Exactly solvable pieces for the spin-1/2 Heisenberg model on the frustrated bilayer anisotropic triangular lattice, J = (1/4, 2/3, 1/2, 1, 1)

Spins 1/2 sit on the infinite frustrated bilayer anisotropic triangular lattice. Its 2D cell has two sites (A1, A2), and A1(0,1) is A1 shifted by (0,1) cells. Each cell's 13 bonds form five symmetry classes:
class 1, J₁ = 1/4: A1–A1(0,1), A1–A1(1,−1), A2–A2(0,1), A2–A2(1,−1) (in a layer, making separate nets)
class 2, J₂ = 2/3: A1–A1(1,0), A2–A2(1,0) (in a layer, making chains)
class 3, J₃ = 1/2: A1–A2 (rungs, making dimers)
class 4, J₄ = 1: A1–A2(0,1), A1–A2(0,−1), A1–A2(1,−1), A1–A2(−1,1) (diagonals between the layers, making separate nets)
class 5, J₅ = 1: A1–A2(1,0), A1–A2(−1,0) (diagonals between the layers, making chains)
H = Σ J Sᵢ·Sⱼ counts each bond once, with ħ = 1. Bound the ground-state energy per site, e.

Decimal bounds are rounded outwards (lower ones down, upper ones up). Gaps and percentages come from the printed numbers.

Let cₖ be the mean of ⟨S·S⟩ over class k. The classes have 2, 1, 1/2, 2 and 1 bonds per site, so e = (1/2)c₁ + (2/3)c₂ + (1/4)c₃ + 2c₄ + c₅. An operator inequality on a small piece, averaged over its symmetry copies, constrains c₁, c₂, c₃, c₄ and c₅ in any state. Minimizing e under such constraints gives a lower bound. A piece's sites are numbered as listed, and a sum of spins shares its letter with its quantum number.

Single bonds allow −3/4 ≤ c₁, c₂, c₃, c₄, c₅ ≤ 1/4, so e ≥ −53/16, with the optimum c = (−3/4, −3/4, −3/4, −3/4, −3/4).

Stars.
(a) On the seven-arm star {A1, A2, A2(1,0), A2(−1,0), A2(0,1), A2(0,−1), A2(1,−1), A2(−1,1)}, K = S₂+…+S₈ and T = S₁+K give S₁·K = (1/2)T(T+1) − (1/2)K(K+1) − 3/8, with minimum −9/4 at (K, T) = (7/2, 3) (next −7/4 at (5/2, 2), then −5/4 at (3/2, 1)). Its bonds 1–2 (class 3), 1–5, 1–6, 1–7, 1–8 (class 4) and 1–3, 1–4 (class 5) give c₃ + 4c₄ + 2c₅ ≥ −9/4, which the last optimum's −21/4 violates.
(b) On the eight-arm star {A1, A1(1,0), A1(−1,0), A2(1,0), A2(−1,0), A2(0,1), A2(0,−1), A2(1,−1), A2(−1,1)}, K = S₂+…+S₉ and T = S₁+K give S₁·K = (1/2)T(T+1) − (1/2)K(K+1) − 3/8, with minimum −5/2 at (K, T) = (4, 7/2) (next −2 at (3, 5/2), then −3/2 at (2, 3/2)). Its bonds 1–2, 1–3 (class 2), 1–6, 1–7, 1–8, 1–9 (class 4) and 1–4, 1–5 (class 5) give 2c₂ + 4c₄ + 2c₅ ≥ −5/2, which the last optimum's −6 violates.
(c) On the nine-arm star {A1, A2, A1(1,0), A1(−1,0), A2(1,0), A2(−1,0), A2(0,1), A2(0,−1), A2(1,−1), A2(−1,1)}, K = S₂+…+S₁₀ and T = S₁+K give S₁·K = (1/2)T(T+1) − (1/2)K(K+1) − 3/8, with minimum −11/4 at (K, T) = (9/2, 4) (next −9/4 at (7/2, 3), then −7/4 at (5/2, 2)). Its bonds 1–3, 1–4 (class 2), 1–2 (class 3), 1–7, 1–8, 1–9, 1–10 (class 4) and 1–5, 1–6 (class 5) give 2c₂ + c₃ + 4c₄ + 2c₅ ≥ −11/4, which the last optimum's −27/4 violates.
(d) On the ten-arm star {A1, A1(0,1), A1(0,−1), A2(1,0), A2(−1,0), A2(0,1), A2(0,−1), A1(1,−1), A1(−1,1), A2(1,−1), A2(−1,1)}, K = S₂+…+S₁₁ and T = S₁+K give S₁·K = (1/2)T(T+1) − (1/2)K(K+1) − 3/8, with minimum −3 at (K, T) = (5, 9/2) (next −5/2 at (4, 7/2), then −2 at (3, 5/2)). Its bonds 1–2, 1–3, 1–8, 1–9 (class 1), 1–6, 1–7, 1–10, 1–11 (class 4) and 1–4, 1–5 (class 5) give 4c₁ + 4c₄ + 2c₅ ≥ −3, which the last optimum's −15/2 violates.
By (a), (b), (c) and (d), e = (1/24)(c₃ + 4c₄ + 2c₅) + (1/8)(2c₂ + 4c₄ + 2c₅) + (5/24)(2c₂ + c₃ + 4c₄ + 2c₅) + (1/8)(4c₁ + 4c₄ + 2c₅) ≥ −3/32 − 5/16 − 55/96 − 3/8 = −65/48, now at c = (−1/4, −1/4, −1/4, −1/4, −1/2).

Simplices.
(e) On the triangle {A1, A2(1,0), A2(0,1)}, T = S₁+S₂+S₃ gives S₁·S₂ + S₁·S₃ + S₂·S₃ = (1/2)T(T+1) − 9/8, with minimum −3/4 at T = 1/2 (next 3/4 at 3/2). Its bonds 2–3 (class 1), 1–3 (class 4) and 1–2 (class 5) give c₁ + c₄ + c₅ ≥ −3/4, which the last optimum's −1 violates.
(f) The triangle {A1, A1(1,0), A2(0,1)} has the levels of (e). Its bonds 1–2 (class 2) and 1–3, 2–3 (class 4) give c₂ + 2c₄ ≥ −3/4, which the last optimum's −3/4 just meets.
(g) On the 5-site simplex {A1, A2, A1(1,0), A2(1,0), A2(0,1)}, T = S₁+…+S₅ gives (the sum of all pairs' products among S₁, S₂, S₃, S₄, S₅) = (1/2)T(T+1) − 15/8, with minimum −3/2 at T = 1/2 (next 0 at 3/2, then 5/2 at 5/2). Its bonds 2–5, 4–5 (class 1), 1–3, 2–4 (class 2), 1–2, 3–4 (class 3), 1–5, 3–5 (class 4) and 1–4, 2–3 (class 5) give 2c₁ + 2c₂ + 2c₃ + 2c₄ + 2c₅ ≥ −3/2, which the last optimum's −3 violates.
The new optimum also rests on a piece of an earlier kind.
(h) On the six-arm star {A1, A2(1,0), A2(−1,0), A2(0,1), A2(0,−1), A2(1,−1), A2(−1,1)}, K = S₂+…+S₇ and T = S₁+K give S₁·K = (1/2)T(T+1) − (1/2)K(K+1) − 3/8, with minimum −2 at (K, T) = (3, 5/2) (next −3/2 at (2, 3/2), then −1 at (1, 1/2)). Its bonds 1–4, 1–5, 1–6, 1–7 (class 4) and 1–2, 1–3 (class 5) give 4c₄ + 2c₅ ≥ −2, which the last optimum's −2 just meets.
By c₃ ≤ 1/4, (h), (e), (f) and (g), e = (1/6)(−c₃) + (1/4)(4c₄ + 2c₅) + (1/12)(c₁ + c₄ + c₅) + (1/4)(c₂ + 2c₄) + (5/24)(2c₁ + 2c₂ + 2c₃ + 2c₄ + 2c₅) ≥ −1/24 − 1/2 − 1/16 − 3/16 − 5/16 = −53/48, now at c = (0, −1/4, 1/4, −1/4, −1/2).

Complete multipartite pieces gain nothing, as c = (0, −1/4, 1/4, −1/4, −1/2) still satisfies all 101 inequalities kept for these pieces, which aren't listed here.

Pieces with weighted inner bonds.
(i) On the 6-site piece {A1, A2, A1(1,0), A2(1,0), A1(−1,0), A2(−1,0)}, K = S₃+S₄, L = S₅+S₆, M = K+L and T = S₁+S₂+M give S₁·S₂ + S₁·M + S₂·M + S₅·S₆ + S₃·S₄ = (1/2)T(T+1) − (1/2)M(M+1) + (1/2)L(L+1) + (1/2)K(K+1) − 9/4, with minimum −9/4 at (K, L, M, T) = (0, 0, 0, 0), (0, 1, 1, 0) and (1, 1, 2, 1) (next −5/4), up to swapping like groups of sites. Its four class-2, three class-3 and four class-5 bonds give 4c₂ + 3c₃ + 4c₅ ≥ −9/4, which the last optimum's −9/4 just meets.
(j) On the three-triangle windmill {A1, A2(1,0), A2(0,1), A2(−1,0), A2(−1,1), A2(0,−1), A2(1,−1)}, K = S₂+S₃, L = S₄+S₅, M = S₆+S₇, N = K+L+M and T = S₁+N give 2S₁·N + S₆·S₇ + S₄·S₅ + S₂·S₃ = T(T+1) − N(N+1) + (1/2)M(M+1) + (1/2)L(L+1) + (1/2)K(K+1) − 3, with minimum −13/4 at (K, L, M, N, T) = (0, 0, 1, 1, 1/2), (0, 1, 1, 2, 3/2) and (1, 1, 1, 3, 5/2) (next −9/4), up to swapping like groups of sites. Its bonds 2–3, 4–5 (class 1), 6–7 (class 2), 1–3, 1–5, 1–6, 1–7 (class 4) and 1–2, 1–4 (class 5), counted with their weights, give 2c₁ + c₂ + 8c₄ + 4c₅ ≥ −13/4, which the last optimum's −17/4 violates.
(k) On the 8-site piece {A1(0,1), A2(0,1), A1(1,−1), A2(1,−1), A1, A2, A1(1,0), A2(1,0)}, K = S₁+S₂+S₃+S₄, L = S₅+S₆+S₇+S₈ and T = K+L give K·L + 3(S₅·S₆ + S₅·S₇ + S₅·S₈ + S₆·S₇ + S₆·S₈ + S₇·S₈) = (1/2)T(T+1) + L(L+1) − (1/2)K(K+1) − 9/2, with minimum −9/2 at (K, L, T) = (0, 0, 0), (1, 0, 1), (2, 0, 2) and (2, 1, 1) (next −7/2 at (1, 1, 0)). Its eight class-1, two class-2, two class-3, eight class-4 and two class-5 bonds, counted with their weights, give 8c₁ + 6c₂ + 6c₃ + 8c₄ + 6c₅ ≥ −9/2, which the last optimum's −5 violates.
(l) On the 8-site piece {A1, A2(0,1), A2(−1,1), A2(0,−1), A2(1,−1), A2, A2(1,0), A2(−1,0)}, K = S₂+S₃, L = S₄+S₅, M = S₇+S₈, N = S₆+M, P = K+L+N and T = S₁+P give 6S₁·P + 2S₆·M + 3S₄·S₅ + 3S₂·S₃ = 3T(T+1) − 3P(P+1) + N(N+1) − M(M+1) + (3/2)L(L+1) + (3/2)K(K+1) − 15/2, with minimum −11 at (K, L, M, N, P, T) = (0, 0, 1, 1/2, 1/2, 0), (0, 0, 1, 3/2, 3/2, 1), (0, 1, 1, 1/2, 3/2, 1), (0, 1, 1, 3/2, 5/2, 2) and others (next −9). Its four class-2, one class-3, four class-4 and two class-5 bonds, counted with their weights, give 10c₂ + 6c₃ + 24c₄ + 12c₅ ≥ −11, which the last optimum's −13 violates.
(m) On the four-triangle windmill {A1, A1(1,0), A2(1,−1), A1(−1,0), A2(−1,1), A2(1,0), A2(0,1), A2(−1,0), A2(0,−1)}, K = S₂+S₃, L = S₄+S₅, M = S₆+S₇, N = S₈+S₉, P = K+L+M+N and T = S₁+P give 2S₁·P + S₈·S₉ + S₆·S₇ + S₄·S₅ + S₂·S₃ = T(T+1) − P(P+1) + (1/2)N(N+1) + (1/2)M(M+1) + (1/2)L(L+1) + (1/2)K(K+1) − 15/4, with minimum −4 at (K, L, M, N, P, T) = (0, 0, 0, 1, 1, 1/2), (0, 0, 1, 1, 2, 3/2), (0, 1, 1, 1, 3, 5/2) and (1, 1, 1, 1, 4, 7/2) (next −3), up to swapping like groups of sites. Its two class-1, two class-2, six class-4 and two class-5 bonds, counted with their weights, give 2c₁ + 4c₂ + 10c₄ + 4c₅ ≥ −4, which the last optimum's −11/2 violates.
By (i), (j), (k), (l) and (m), e = (1/246)(4c₂ + 3c₃ + 4c₅) + (49/492)(2c₁ + c₂ + 8c₄ + 4c₅) + (11/492)(8c₁ + 6c₂ + 6c₃ + 8c₄ + 6c₅) + (17/984)(10c₂ + 6c₃ + 24c₄ + 12c₅) + (5/82)(2c₁ + 4c₂ + 10c₄ + 4c₅) ≥ −3/328 − 637/1968 − 33/328 − 187/984 − 10/41 = −569/656, now at c = (25/492, −61/492, −19/1476, −31/164, −211/492).

Trial states give upper bounds.
Put A2 down and A1 up in every cell. Then 0 of 4, 0 of 2, 1 of 1, 4 of 4 and 2 of 2 bonds are antiparallel, so c = (1/4, 1/4, −1/4, −1/4, −1/4) and e ≤ −25/48 < −0.5208.
On each antiparallel bond of class 4 or 5, with i up and j down, now apply exp(−2iθ SˣᵢSʸⱼ), and write s = sin θ, u = cos θ. These gates commute, and a partner of spin S shortens a site's mean spin by u^(2S). Summing 2S over a site's partners gives m = 6. With g = uᵐ⁻¹, a gated bond's ⟨S·S⟩ is multiplied by gᵢgⱼ + s(gᵢ + gⱼ), and any other's by u^(2S) for each partner that its ends don't share:
  c₁ = (1/4)u⁸
  c₂ = (1/4)u⁸
  c₃ = −(1/4)u¹²
  c₄ = −(1/4)u¹⁰ − (1/2)su⁵
  c₅ = −(1/4)u¹⁰ − (1/2)su⁵
At s = 0.21, c ≈ (0.20873, 0.20873, −0.19073, −0.29333, −0.29333) and e ≤ −0.6841.
Or isolate the braced square {A2(1,0), A2(−1,1), A1, A1(0,1)}, repeated by (1,0) and (1,−2). Rotation-averaged ground states make all other bonds vanish. On {A2(1,0), A2(−1,1), A1, A1(0,1)}, K = S₁+S₂, L = S₃+S₄ and T = K+L give K·L + (1/4)S₃·S₄ = (1/2)T(T+1) − (3/8)L(L+1) − (1/2)K(K+1) − 3/16, with minimum −31/16 at (K, L, T) = (1, 1, 0). So e ≤ (−31/16)/4 = −31/64 < −0.4843.

Each row keeps the pieces above it, except in the last column. Gaps run from the exact fractions above to the −0.6841 of the gated state, relative to its magnitude.
pieces added | inequalities kept for these pieces (the strongest for each left side) | e ≥ | gap | e ≥ from these and single bonds
single bonds | 10 | −3.3125 | 384% | −3.3125
stars | 58 | −1.3542 | 98% | −1.3542
simplices | 12 | −1.1042 | 61% | −1.2709
complete multipartite pieces | 101 | −1.1042 | 61% | −1.3334
pieces with weighted inner bonds | 2895 | −0.8674 | 27% | −0.8674
The last column also rests on:
  2c₁ + c₂ + 4c₄ + c₅ ≥ −2, from equal weights on the square pyramid {A1(1,0), A1, A2, A2(0,1), A2(1,−1)}
  c₁ + c₂ + c₃ + 3c₄ + 2c₅ ≥ −2, from equal weights on the square pyramid {A2, A1, A1(0,1), A2(1,0), A2(−1,1)}
  4c₂ + 4c₅ ≥ −3, from equal weights on the complete bipartite graph of 2 + 4 sites {A1, A2, A1(1,0), A1(−1,0), A2(1,0), A2(−1,0)}
  for simplices, e = (1/2)(−c₁) + (1/12)(−c₂) + (3/4)(c₁ + c₄ + c₅) + (1/2)(c₂ + 2c₄) + (1/8)(2c₁ + 2c₂ + 2c₃ + 2c₄ + 2c₅) ≥ −1/8 − 1/48 − 9/16 − 3/8 − 3/16 = −61/48
  for complete multipartite pieces, e = (1/3)(−c₁) + (1/12)(−c₃) + (1/4)(2c₁ + c₂ + 4c₄ + c₅) + (1/3)(c₁ + c₂ + c₃ + 3c₄ + 2c₅) + (1/48)(4c₂ + 4c₅) ≥ −1/12 − 1/48 − 1/2 − 2/3 − 1/16 = −4/3
Of the inequalities kept in all rows together, 3050 aren't printed above, as no bound in the table needs them.

So −0.8674 ≤ e ≤ −0.6841. The gated state leaves slack 1.3394 in (i), 0.3562 in (j), 2.1712 in (k), 1.3830 in (l) and 1.1458 in (m). Multiplied by 1/246, 49/492, 11/492, 17/984 and 5/82, that is 3.0%, 19.4%, 26.5%, 13.0% and 38.1% of the gap of 0.1833. With e ≤ −0.6841, single bonds and the lettered inequalities force c₁ ≥ −0.539; c₂ ≥ −0.609; −0.500 ≤ c₄ ≤ 0.024.